⁶⁶As in the p3/2–f5/2–p1/2 shell model with pairing and quadrupole forces

⁶⁶As is modelled as five protons and five neutrons outside an inert ⁵⁶Ni core, in the finite basis of the orbits 1p3/2, 0f5/2 and 1p1/2 at ε = 0, 0.8 and 1.1 MeV. They interact only through isovector pairing of time-reversed states, with G = 0.3 MeV (so that a J = 0 pair in one orbit gains (j + ½)G), and the force −0.05 MeV·(r₁r₂/b²)² P₂(cos θ₁₂) between distinct nucleons, for oscillator orbitals of length b. Bound the ground-state energy E, the lowest of 69,784 levels.

Bounds are rounded outwards (lower ones down, upper ones up). Gaps come from the printed numbers, and each set of other percentages is rounded to sum to 100%, counting any unlisted rest.

Diagonal elements of the interaction V, in MeV:
p3/2–p3/2, J = 0…3: −0.80, −0.04, 0.12, −0.04
p3/2–f5/2, J = 1…4: −0.17, 0.05, 0.10, −0.07 (T = 0) and −0.15, −0.004, 0.15, −0.04 (T = 1)
p3/2–p1/2, J = 1, 2: −0.20, −0.04 (T = 0) and 0.20, 0.04 (T = 1)
f5/2–f5/2, J = 0…5: −1.13, −0.15, −0.02, 0.10, 0.12, −0.08
f5/2–p1/2, J = 2, 3: 0.03, −0.14 (T = 0) and −0.03, 0.14 (T = 1)
p1/2–p1/2, J = 0, 1: −0.30, 0
Between J = 0 pairs in p3/2, f5/2, p1/2, V ≈ [−0.80, −0.78, −0.71; −0.78, −1.13, −0.76; −0.71, −0.76, −0.30].

Average over all determinants of protons (p3/2)⁴ (f5/2)¹, neutrons (p3/2)⁴ (f5/2)¹. Pair counts times means of the unrounded V, isospin 0 then 1, are 10·(−0.0405) + 18·(−0.0325) for p3/2–p3/2, 4·(−0.0100) + 12·0.0100 for p3/2–f5/2 and (7/12)·(−0.0331) + (5/12)·(−0.0137) for f5/2–f5/2. With Σε = 1.6, this centroid gives E ≤ 0.67.

H is the sum over 45 pairs of V + (ε₁ + ε₂)/9, whose lowest eigenvalues, with their (J, T), are at least −2.178 (0, 1), −0.388 (1, 0), −0.328 (1, 0) and −0.250 (2, 0). So E ≥ 45·(−2.178) ≥ −98.01. By Yang's bound one pair state holds at most 10·16/(2·24) = 10/3 pairs, so filling the multiplets gives E ≥ 10·(−2.178) + 10·(−0.388) + 10·(−0.328) + 15·(−0.250) ≥ −32.69.

Minimizing ⟨H⟩ over two-body density matrices that obey necessary conditions gives a lower bound. Coupled to good angular momentum, the matrix has 63 entries. D, Q and G require ⟨O†O⟩ ≥ 0 for O = aa, a†a† and a†a, and T1 and T2 require ⟨O†O + OO†⟩ ≥ 0 for a†a†a† and a†a†a, in blocks labelled by the rank and isospin of O. Where a row's optimum clearly violates a block not yet imposed, one is named.
conditions | blocks, largest size | E ≥ | gap | violated eigenvalue | time
D | 10, 5 | −97.98 | 1977% | G(1, 0): −3.9 | 30 ms
DQ | 20, 5 | −97.98 | 1977% | G(1, 0): −3.9 | 70 ms
DG | 22, 8 | −8.37 | 90% | T2(5/2, 1/2): −0.24 | 80 ms
DQG | 32, 8 | −8.37 | 90% | T2(5/2, 1/2): −0.24 | 90 ms
+T1 | 45, 22 | −7.22 | 66% | T2(3/2, 1/2): −0.13 | 0.2 s
+T2 | 60, 66 | −5.22 | 24% | – | 2 s
From above, Hartree–Fock (0.4 s) gives −0.39 and diagonalization (69,784 states, 7 s) gives −4.08. So −5.22 ≤ E ≤ −4.08 MeV, with the lower bound from the +T2 row, whose own certificate isn't printed. Gaps to that upper bound are shares of 4.75 MeV, the trial state's gain below the centroid.

In the trial state, the DQG certificate's squares make up its gap of 4.29 MeV (G 53%, D 47%). Of its 12 G blocks, these matter most. Listed, from unrounded values, are the lowest eigenvalue at the DQ optimum, the MeV lost if the block is dropped, its squares' value in the trial state, and the main transitions in its leading square (where that is well determined).
block | eigenvalue | loss | value | transitions
(0, 1) | 1.46 | 3.6 | 0.56 | 38% f5/2→f5/2, 33% p1/2→p1/2, 29% p3/2→p3/2
(1, 0) | −3.89 | 3.4 | 0.14 | 53% f5/2→f5/2, 37% p3/2→p3/2, 8% f5/2→p3/2
(3, 0) | −3.67 | 1.7 | 0.25 | 53% p1/2→f5/2, 34% f5/2→p1/2, 4% p3/2→f5/2
(2, 0) | −3.78 | 0.98 | 0.26 | 34% p1/2→f5/2, 22% f5/2→p1/2, 18% p1/2→p3/2
(1, 1) | −0.97 | 0.53 | 0.62 | 45% f5/2→p3/2, 23% f5/2→f5/2, 22% p1/2→p1/2
(4, 0) | −3.27 | 0.32 | 0.07 | 66% f5/2→p3/2, 34% p3/2→f5/2
(5, 0) | −2.93 | 0.30 | 0.06 | 100% f5/2→f5/2
(0, 0) | 3.66 | 0.051 | 0.11 | –

The orbits' occupations (uncertified), and the number of pairs in the fullest J = 0 isotriplet, with I the total spin:
optimum | p3/2 | f5/2 | p1/2 | pairs | ⟨I²⟩
DQ | 3.67 | 4.39 | 1.94 | 45.00 | −428.9
DQG | 3.89 | 4.91 | 1.19 | 4.09 | 0.0
+T1 | 4.53 | 4.57 | 0.91 | 4.06 | 0.0
+T2 | 5.16 | 4.10 | 0.73 | 3.57 | 1.8
Hartree–Fock | 4.91 | 4.38 | 0.71 | 1.42 | 20.5
diagonalization | 5.04 | 4.09 | 0.87 | 3.52 | 0

With ⟨H⟩ ≤ −4.08 added, the last rung proves that the lowest state has, on average, 3.08 to 7.08 nucleons in p3/2, 2.02 to 6.19 in f5/2 and 0.04 to 2.40 in p1/2. So p3/2 holds at least 0.92 fewer than the 8 of simple filling.